Bounds on the spin states of a linear σ bridge between a t₂g¹ ion with an empty e_g orbital and an e_g¹ ion

The cluster has seven orbitals and four electrons, with model parameters in eV:
- ion A: orbitals xz, yz, xy and z² at ε = −0.5, with z² raised by 1; U = 3, J = 0.5
- ligand L: orbital z at ε = 0; no interaction
- ion B: orbitals z² and x²−y² at ε = 0.5, with x²−y² raised by 1; U = 3, J = 0.5
Each atom has Σ εᵢnᵢ + U Σ nᵢ↑nᵢ↓, plus Kanamori's (U − 5J/2)nᵢnⱼ − 2J Sᵢ·Sⱼ + J(c†ᵢ↑c†ᵢ↓cⱼ↓cⱼ↑ + h.c.) for each pair of its orbitals. The hopping −t Σσ (c†ᵢσ cⱼσ + h.c.) has t = 0.6 for A(z²)–L(z) and B(z²)–L(z).

E(S) is this finite model's lowest energy with total spin S. Which spin is lowest, and how much of the Hilbert space does a proof need?

Bounds are rounded outwards (lower ones down, upper ones up, after a tiny safety margin that can shift even round values). Unless stated otherwise, differences and percentages come from the printed numbers.

Write n(s) for an atom with n electrons and spin s. The atomic multiplets used below are
- A: 1(1/2) at −0.5; 2(1) at 1.5; 2(0) at 2.5; 3(1/2) at 5.219 and 7.281
- L: 0 for any filling
- B: 0(0) at 0; 1(1/2) at 0.5; 2(0) at 3.882 and 6.118

Sort the states of spin S into classes by the multiplet on each atom. If a state's parts have lengths xₖ, then ⟨H⟩ ≥ Σ fₖxₖ² − 2Σ τₖₗxₖxₗ, where fₖ is class k's atomic energy and τₖₗ, for l < k, is the norm of the hopping between two classes. So this comparison matrix's lowest eigenvalue bounds E(S) from below. H also conserves the parity of the electron count in each of {A(z²), L(z), B(z²)}, A(xz), A(yz), A(xy) and B(x²−y²), so each parity sector can have its own matrix, and E(S) is at least the least of their bounds. Numerically a lowest state lies in (odd, even, odd, even, even) for S = 0 and 1. There the matrix has 17 classes for S = 0 and 17 classes for S = 1, of which the table lists the main ones.

class | A L B | f | τ to earlier rows, S = 0 | τ to earlier rows, S = 1 | x² at the bound, S = 1 | true weight
1 | 1(1/2) 2(0) 1(1/2) | 0 | – | – | 0.802 | 0.844
2 | 2(1) 2(0) 0(0) | 1.5 | no such state | – | 0.026 | 0.010
3 | 2(1) 1(1/2) 1(1/2) | 2 | 0.735 to 1 | 0.735 to 1, 0.849 to 2 | 0.130 | 0.106
4 | 2(0) 2(0) 0(0) | 2.5 | – | no such state | – | –
5 | 2(0) 1(1/2) 1(1/2) | 3 | 0.424 to 1, 0.849 to 4 | 0.424 to 1 | 0.013 | 0.014
6 | 1(1/2) 1(1/2) 2(0) | 3.382 | 0.584 to 1 | 0.584 to 1 | 0.022 | 0.022
7 | 3(1/2) 1(1/2) 0(0) | 5.219 | 0.221 to 4 | 0.221 to 2 | 0.00007 | 0.00003
8 | 2(1) 0(0) 2(0) | 5.382 | no such state | 0.826 to 3, 0.600 to 6 | 0.005 | 0.002
9 | 1(1/2) 1(1/2) 2(0) | 5.618 | 0.138 to 1 | 0.138 to 1 | 0.0005 | 0.0005
10 | 3(1/2) 0(0) 1(1/2) | 5.719 | 0.271 to 3, 0.157 to 5, 0.600 to 7 | 0.271 to 3, 0.157 to 5, 0.600 to 7 | 0.0004 | 0.0003
11 | 2(0) 0(0) 2(0) | 6.382 | 0.826 to 5, 0.600 to 6 | no such state | – | –
12 | 3(1/2) 1(1/2) 0(0) | 7.281 | 0.558 to 4 | 0.558 to 2 | 0.0002 | 0.0001
13 | 2(1) 0(0) 2(0) | 7.618 | no such state | 0.195 to 3, 0.600 to 9 | 0.0001 | 0.00005
14 | 3(1/2) 0(0) 1(1/2) | 7.781 | 0.683 to 3, 0.394 to 5, 0.600 to 12 | 0.683 to 3, 0.394 to 5, 0.600 to 12 | 0.001 | 0.001
the rest | … | … | … | … | 0.00001 | <0.0001

With their entries unrounded, the whole matrices' lowest eigenvalues are at least −0.395 and −0.450. Next, keep all states below a cut in f. Alone they give an upper bound. Keeping their coupling to the rest, whose own block is replaced by floors from its comparison matrix, gives a lower bound. For S = 1 the cuts keep 6, 37, 133 and 196 of 210 states. The last row is a verified diagonalization, and the others took 0.6 s in all.

method | E(0) | E(1)
classes by charge alone | ≥ −0.846 | ≥ −0.956
classes by multiplet | ≥ −0.397 | ≥ −0.451
classes by multiplet and parity | ≥ −0.395 | ≥ −0.450
cut at 1 eV | [−0.395, 0.001] | [−0.450, 0.001]
cut at 3 eV | [−0.395, −0.240] | [−0.450, −0.256]
cut at 6 eV | [−0.395, −0.380] | [−0.411, −0.400]
cut at 10 eV | [−0.395, −0.394] | [−0.411, −0.410]
all states | [−0.3942, −0.3941] | [−0.4103, −0.4102]

For S = 1 the multiplet bound in the sector shown misses the last row's upper end by 0.0398 eV, or 9.7% of |E(1)|, which measures the gain from hopping. Making the true state's couplings between classes all negative accounts for 0.3% of the unrounded slack; that part is interference around loops of classes. The ground state is a triplet, as the same diagonalization puts the spins not shown at or above 0.89 eV, and the singlet is 16.0 to 16.2 meV higher. Given its upper bound, the rows down to classes by multiplet already exclude the other spin shown.

With every hopping scaled, the bound by multiplet and parity and a numerical eigenvector give these brackets.

factor | E(0) | E(1) | width/|E(1)|
0.25 | [−0.02694, −0.02693] | [−0.02726, −0.02702] | 0.89%
0.5 | [−0.10554, −0.10552] | [−0.1103, −0.1068] | 3.3%
1.5 | [−0.81661, −0.81618] | [−1.017, −0.950] | 7.1%
2 | [−1.3363, −1.3352] | [−1.741, −1.628] | 6.9%